Lowest level of a double bend of a quantum well with 350 meV barriers

In this cross-section the outer rectangles reach to infinity. The inner columns are 3, 8 and 3 nm wide, and the inner row is 8 nm high.

  1   [2]   3    4    5
  6   [7]  [8]  [9]  10
 11   12   13  [14]  15

Brackets mark the well material, with V = 0 and effective mass m = 0.067. Elsewhere V = 350 meV and m = 0.1. Bound the lowest level E of −∇·c∇ + V in the plane, where c = (38.1/m) meV·nm², and its binding energy below the continuum of the quantum wells. Where is the coarse lower bound's slack?

Bounds, including those on the binding energy, are rounded outwards (lower ones down, upper ones up). Gaps and binding energies come from the printed bounds.

In meV and nm, c = 568.7 in the well and 381.0 outside. Motion along any one column or row costs at least that line's one-dimensional lowest level ε.

line | well widths | ε ≥
column 1, 6, 11 | no well | 350
column 2, 7, 12 | unbounded | 0
column 3, 8, 13 | 8 nm | 45.3
column 4, 9, 14 | unbounded | 0
column 5, 10, 15 | no well | 350
row 1, 2, 3, 4, 5 | 3 nm | 147.6
row 6, 7, 8, 9, 10 | 14 nm | 19.1
row 11, 12, 13, 14, 15 | 3 nm | 147.6

The outermost lines put the continuum's edge between 147.6029 and 147.6030. With ε as the potential along the other axis, and the smaller c throughout, the adiabatic bound is E ≥ 48.9 by columns and 47.1 by rows. Hard walls around a 14×8 nm rectangle give E ≤ 568.7×65π²/3136 ≤ 116.4, already a bound state.

Hersch's method gives each shared border its own number p, and adds p∫ψ² over that border to the energy on one side and −p∫ψ² on the other, which changes nothing in total. Each rectangle then separates into intervals with these Robin coefficients at their ends (c∂ψ/∂n + pψ = 0), and E is at least the lowest rectangle's level. The table gives each interval's two coefficients and its ground state, with rounded constants and coordinates measured within the rectangle, and adds up the exact levels, each rounded down.

rectangle | x ends: ground state | y ends: ground state | level ≥
1 | (open, −322): exp(0.845x) | (−76, open): exp(−0.199y) | 350 − 272.2 − 15.2 = 62.6
2 | (322, 82): cos(0.421x − 0.93) | (−150, open): exp(−0.264y) | 100.6 − 39.6 = 61.0
3 | (−82, 0): cosh(0.227(8−x)) | (−320, open): exp(−0.840y) | 350 − 19.7 − 268.8 = 61.5
4 | (0, 246): cos(0.356x) | (−358, open): exp(−0.940y) | 350 + 48.2 − 336.4 = 61.8
5 | (−246, open): exp(−0.646x) | (−222, open): exp(−0.583y) | 350 − 158.9 − 129.4 = 61.7
6 | (open, −342): exp(0.898x) | (222, 76): sin(0.236y + 0.38) | 350 − 307.0 + 21.2 = 64.2
7 | (342, −82): sin(0.211x + 0.34) | (358, 150): sin(0.250y + 0.38) | 25.4 + 35.6 = 61.0
8 | (82, 82): cos(0.173x − 0.69) | (320, 320): sin(0.278y + 0.46) | 17.1 + 43.9 = 61.0
9 | (−82, 342): sin(0.211(3−x) + 0.34) | (150, 358): sin(0.250(8−y) + 0.38) | 25.4 + 35.6 = 61.0
10 | (−342, open): exp(−0.898x) | (76, 222): sin(0.236(8−y) + 0.38) | 350 − 307.0 + 21.2 = 64.2
11 | (open, −246): exp(0.646x) | (open, −222): exp(0.583y) | 350 − 158.9 − 129.4 = 61.7
12 | (246, 0): cos(0.356(3−x)) | (open, −358): exp(0.940y) | 350 + 48.2 − 336.4 = 61.8
13 | (0, −82): cosh(0.227x) | (open, −320): exp(0.840y) | 350 − 19.7 − 268.8 = 61.5
14 | (82, 322): cos(0.421x − 0.33) | (open, −150): exp(0.264y) | 100.6 − 39.6 = 61.0
15 | (−322, open): exp(−0.845x) | (open, −76): exp(0.199y) | 350 − 272.2 − 15.2 = 62.6

Hence E ≥ 61.0, set by rectangles 2, 7, 8, 9 and 14. Subdividing tightens this. Each row below uses the optimal p on its grid for the lower bound, and Rayleigh–Ritz with piecewise biquadratic functions for the upper one. Those end in exponential tails.

parts per inner side | per open side | numbers p | lower | upper | gap/binding | time
1 | 1 | 22 | 61.11 | 67.53 | 7.5% | 7 ms
2 | 2 | 104 | 61.74 | 62.43 | 0.81% | 20 ms
4 | 4 | 448 | 61.96 | 62.11 | 0.18% | 40 ms
8 | 8 | 1856 | 62.037 | 62.072 | 0.041% | 0.2 s
16 | 17 | 8068 | 62.0595 | 62.0676 | 0.0095% | 1.2 s

It binds by 85.5353 to 85.5435 meV (the table divides by the first), where the adiabatic bound allows 98.8 and the certificate 86.7.

With undivided rectangles, the best p makes all 15 levels equal, and their Lagrange multipliers act as probabilities. On the best trial state the 15 inequalities have a total slack of 62.0676 − 61.11 ≈ 0.96. The shares, uncertified, are:

rectangle | multiplier | trial probability | slack
8 | 71.4% | 72.6% | 10.1%
7, 9 (each) | 10.3% | 10.4% | 11.8%
3, 13 (each) | 1.5% | 1.6% | 21.7%
2, 14 (each) | 1.6% | 0.9% | 9.6%
6, 10 (each) | 0.5% | 0.5% | 0.3%
4, 12 (each) | 0.1% | 0.2% | 1.1%
the other four together | 0.3% | 0.2% | 1.0%
sum as rounded | 99.7% | 100.0% | 100.1%